Density-matrix conditions for a 12-site piece of the triangular lattice in the attractive Hubbard model

The sites, with one orbital each, lie on a triangular grid:

 1   2
   3   4   5       6   7
         8   9  10  11
          12

The 18 nearest-neighbour bonds are 1–2–3–4–5, 6–7, 8–9–10–11, 1–3, 2–4, 4–8, 5–8, 5–9, 6–10, 6–11, 7–11, 8–12 and 9–12. The Hamiltonian is H = −t Σ hᵢⱼ + U Σ nᵢ↑nᵢ↓, where hᵢⱼ = Σσ (c†ᵢσ cⱼσ + h.c.) hops along a bond. Here t = −1 and U = −4, so energies are in units of |t|.

We bound E₀, the lowest energy of this finite lattice model with 11 electrons and any spin, by minimizing ⟨H⟩ under conditions that every two-electron density matrix obeys. The dual solutions are verified in interval arithmetic.

Bounds are rounded outwards (lower ones down, upper ones up, after a tiny safety margin that can shift even round values). Gaps, gains and their percentages come from the printed numbers.

The one-electron levels are −2.158, −1.796, −1.438, −1 (three times), −0.453, 0.141, 0.589, 2.231, 2.634 and 3.250, so 11 free electrons leave an open shell, with five in the three orbitals at −1. The best determinant found gives E₀ ≤ −28.061 and a Lanczos vector of spin 1/2 over 731,808 determinants gives E₀ ≤ −29.506, a correlation energy of 1.445.

Averaged over spin rotations and the four permutations of the sites that preserve H, the one- and two-electron density matrices have 2967 distinct entries, which fix ⟨H⟩ and are tied by ⟨Σnᵢ⟩ = 11 and ⟨c†c(Σnᵢ − 11)⟩ = 0. Condition D asks for ⟨A†A⟩ ≥ 0 for every combination A of products cc, which gives blocks of 78 singlet and 66 triplet pairs. Alone, it lets all 55 electron pairs take the ground state of two electrons with the one-body terms divided by 10. That energy is at least −4.0321 for a singlet and −0.3955 for a triplet, so E₀ ≥ 55×(−4.0321) = −221.7655. This puts 3.15 electrons in one orbital.

Q does the same for c†c†, and G for c†c less a constant, with 144 charge and 144 spin operators. T1 and T2 ask for ⟨A†A + AA†⟩ ≥ 0 with A made of ccc or of c†cc, in which three-electron terms cancel. Here their terms lie on at most two sites or on one of the 25 connected triples. Symmetry splits the blocks further.

conditions | largest block | seconds | E₀ ≥ | gap/correlation energy
DQ | 57 | 9.8 | −221.401 | 13280%
DG | 102 | 15 | −30.811 | 90%
DQG | 102 | 16 | −30.779 | 88%
DQG + T1 | 128 | 16 | −30.739 | 85%
DQG + T2 terms within a bond | 102 | 15 | −30.772 | 88%
DQG + T2 terms on any two sites | 286 | 24 | −30.617 | 77%
DQG + T1 + T2 | 394 | 54 | −30.477 | 67%

The optima found violate the missing conditions by these lowest eigenvalues, for A with a unit vector of coefficients over distinct products of spin orbitals.

optimum | Q (singlet, triplet) | G (charge, spin) | T1 (spin ½, 3/2) | T2 (spin ½, 3/2)
D | −1.9, −1.8 | −12, −14 | −2.9, −2.9 | −14, −14
DQ | imposed | −4.5, −4.5 | −0.49, −0.47 | −4.5, −4.5
DG | −0.11, −0.039 | imposed | −0.089, −0.050 | −0.072, −0.053
DQG | imposed | imposed | −0.043, −0.021 | −0.051, −0.039
DQG + T1 | imposed | imposed | imposed | −0.037, −0.029

A most violated T2 operator at the DQG optimum has 2%, 70% and 28% of its weight on one, two and three sites. Of the 0.302 that T1 and T2 gain together, T1 alone brings 13% and T2 within bonds 2%. Taking one block out of DQG lowers its unrounded bound by 190.096 for G's spin block, 0.166 for D's singlets, 0.041 for G's charge block, 0.029 for Q's singlets and 0.003 for D's triplets, and by under 0.001 for Q's triplets. Some of the uncertified optimal moments compare with the symmetry-averaged trial state's as follows.

moment | DQ | DQG | all five | trial state
⟨n₁⟩ | 0.939 | 0.451 | 0.445 | 0.337
⟨n₂⟩ | 0.920 | 1.148 | 1.189 | 1.256
⟨n₄⟩ | 0.885 | 0.861 | 0.846 | 0.846
⟨n₅⟩ | 0.931 | 0.808 | 0.763 | 0.820
⟨n₆⟩ | 0.920 | 1.231 | 1.264 | 1.355
⟨n₁↑n₁↓⟩ | 4.681 | 0.167 | 0.160 | 0.095
⟨n₂↑n₂↓⟩ | 4.580 | 0.484 | 0.496 | 0.508
⟨n₄↑n₄↓⟩ | 4.402 | 0.318 | 0.298 | 0.263
⟨n₅↑n₅↓⟩ | 4.636 | 0.308 | 0.279 | 0.275
⟨n₆↑n₆↓⟩ | 4.579 | 0.524 | 0.533 | 0.548
⟨h₁₂⟩ | −0.126 | −0.617 | −0.626 | −0.580
⟨h₂₃⟩ | −0.160 | −0.799 | −0.837 | −0.984
⟨h₂₄⟩ | −0.120 | −0.773 | −0.789 | −0.787
⟨h₄₅⟩ | −0.131 | −0.639 | −0.612 | −0.675
⟨h₄₈⟩ | −0.121 | −0.706 | −0.700 | −0.730
⟨S₁·S₂⟩ | −0.009 | −0.034 | −0.035 | −0.029
⟨S₂·S₃⟩ | −0.014 | −0.046 | −0.051 | −0.063
⟨S₂·S₄⟩ | −0.008 | −0.041 | −0.045 | −0.042
⟨S₄·S₅⟩ | −0.009 | −0.031 | −0.033 | −0.032
natural occupation 5 | 1.000 | 1.547 | 1.608 | 1.748
natural occupation 6 | 1.000 | 1.378 | 1.368 | 1.103
natural occupation 7 | 0.996 | 0.418 | 0.408 | 0.318

As the electron number N varies, the first three rungs give these lower bounds.

N | best determinant | trial spin | E₀ ≤ | DQ | DG | DQG | last gap/correlation energy
7 | −17.958 | 1/2 | −19.086 | −85.686 | −20.244 | −20.229 | 101%
8 | −21.275 | 0 | −22.532 | −113.650 | −22.936 | −22.912 | 30%
9 | −23.052 | 1/2 | −24.327 | −145.613 | −25.596 | −25.568 | 97%
10 | −26.357 | 0 | −27.715 | −181.566 | −28.223 | −28.195 | 35%
11 | −28.061 | 1/2 | −29.506 | −221.401 | −30.811 | −30.779 | 88%
12 | −31.406 | 0 | −32.795 | −264.001 | −33.335 | −33.300 | 36%
13 | −33.003 | 1/2 | −34.377 | −225.047 | −35.720 | −35.652 | 93%